Ring puckering of 2(5H)-furanone

Let x measure the puckering of the five-membered ring in 2(5H)-furanone (SMILES O=C1C=CCO1), as mass-weighted distance from planarity along a relaxed path, in units of 0.89 √u Å. In cm⁻¹, on the whole line,

H = −21.3 d²/dx² + V, V = 627x² + 2x⁴.

V was fitted to MP2/def2-TZVP energies for |x| ≤ 1.4 (rms error 0.7 cm⁻¹); the rounded numbers define H. Bound the lowest even and odd levels, E₀ and E₁, and their difference δ. All claims are about this model, not about experiment.

Bounds, including derived ones and any figure marked "at most", are rounded outwards (lower ones down, upper ones up). Widths, ratios and the percentage come from the printed numbers.

V has a single minimum, at x = 0, with harmonic quantum 231.1. A tangent to V as a function of x² is an oscillator that lies under it:

V ≈ −0.0162 + 627.36x² + 2(x² − 0.09)².

Dropping the last term gives E₀ ≥ 115.5812, from −0.01620 + √(21.3·627.36). That falls short of the best upper bound below by 0.029% of the zero-point energy, 115.6. The tangent at x² = 0.3 gives E₁ ≥ 346.8444, from −0.18000 + 3√(21.3·628.2).

Bazley and Fox keep part of what was dropped: R² ≥ RPR for any projector P. For that take

V = −1.3448 + 630.28x² + 2(x² − 0.82)².

Its oscillator has states |n⟩ at −1.3448 + 115.866(2n + 1), and R = x² − 0.82 has ⟨n|R|n⟩ = 0.09192(2n + 1) − 0.82 and ⟨n + 2|R|n⟩ = 0.09192√((n + 1)(n + 2)). The rest of V is 2R². With P on the first N states of a given parity, only finitely many levels move. For N = 1, R|0⟩ = −0.7281|0⟩ + 0.13|2⟩, so the even block is

[115.58156, −0.18929; −0.18929, 578.01973],

with lowest eigenvalue at least 115.58148; the first unmoved even level is 1041. The smaller of the two bounds E₀, and is already above the tangent bound. Upper ends in the table are Ritz values in the same N + 1 states.

N | E₀ | E₁ | δ | width/final δ | time
1 | [115.581, 115.616] | [346.84, 346.95] | [231.22, 231.37] | 0.00065 | 8 ms
2 | [115.615172386, 115.615172466] | [346.94717753, 346.94717769] | [231.33200, 231.33201] | 4.3×10⁻⁸ | 7 ms
3 | [115.615172461, 115.615172466] | [346.947177661, 346.947177690] | [231.33200, 231.33201] | 4.3×10⁻⁸ | 8 ms
4 | [115.615172465, 115.615172466] | [346.947177689, 346.947177690] | [231.33200, 231.33201] | 4.3×10⁻⁸ | 9 ms

The two brackets separate at N = 1. At N = 2 the lower bound on E₀ is off by at most 8.0×10⁻⁸ and the upper one by at most 1.0×10⁻⁹. The last row also gives E₂ in [578.48225, 578.48226] and E₃ in [810.21989, 810.21990]. So the fundamental of 2(5H)-furanone is 1.001 times the harmonic one, and the next spacing, in [231.535072, 231.535083], is provably larger than δ.

With the same V and other masses, and R chosen afresh for each:

change | kinetic coefficient | N | E₀ | δ | lower end/231.33200
D for H throughout | 17.8 | 4 | [105.686, 105.687] | [211.45, 211.46] | 0.914
T for H throughout | 15.7 | 4 | [99.2539, 99.2540] | [198.58, 198.59] | 0.858

Gaps and ratios use the printed bounds unless stated. Intermediate decimals and uncertified values are each rounded from full precision. The final bounds are the row N = 4, and the worked block is the row N = 1.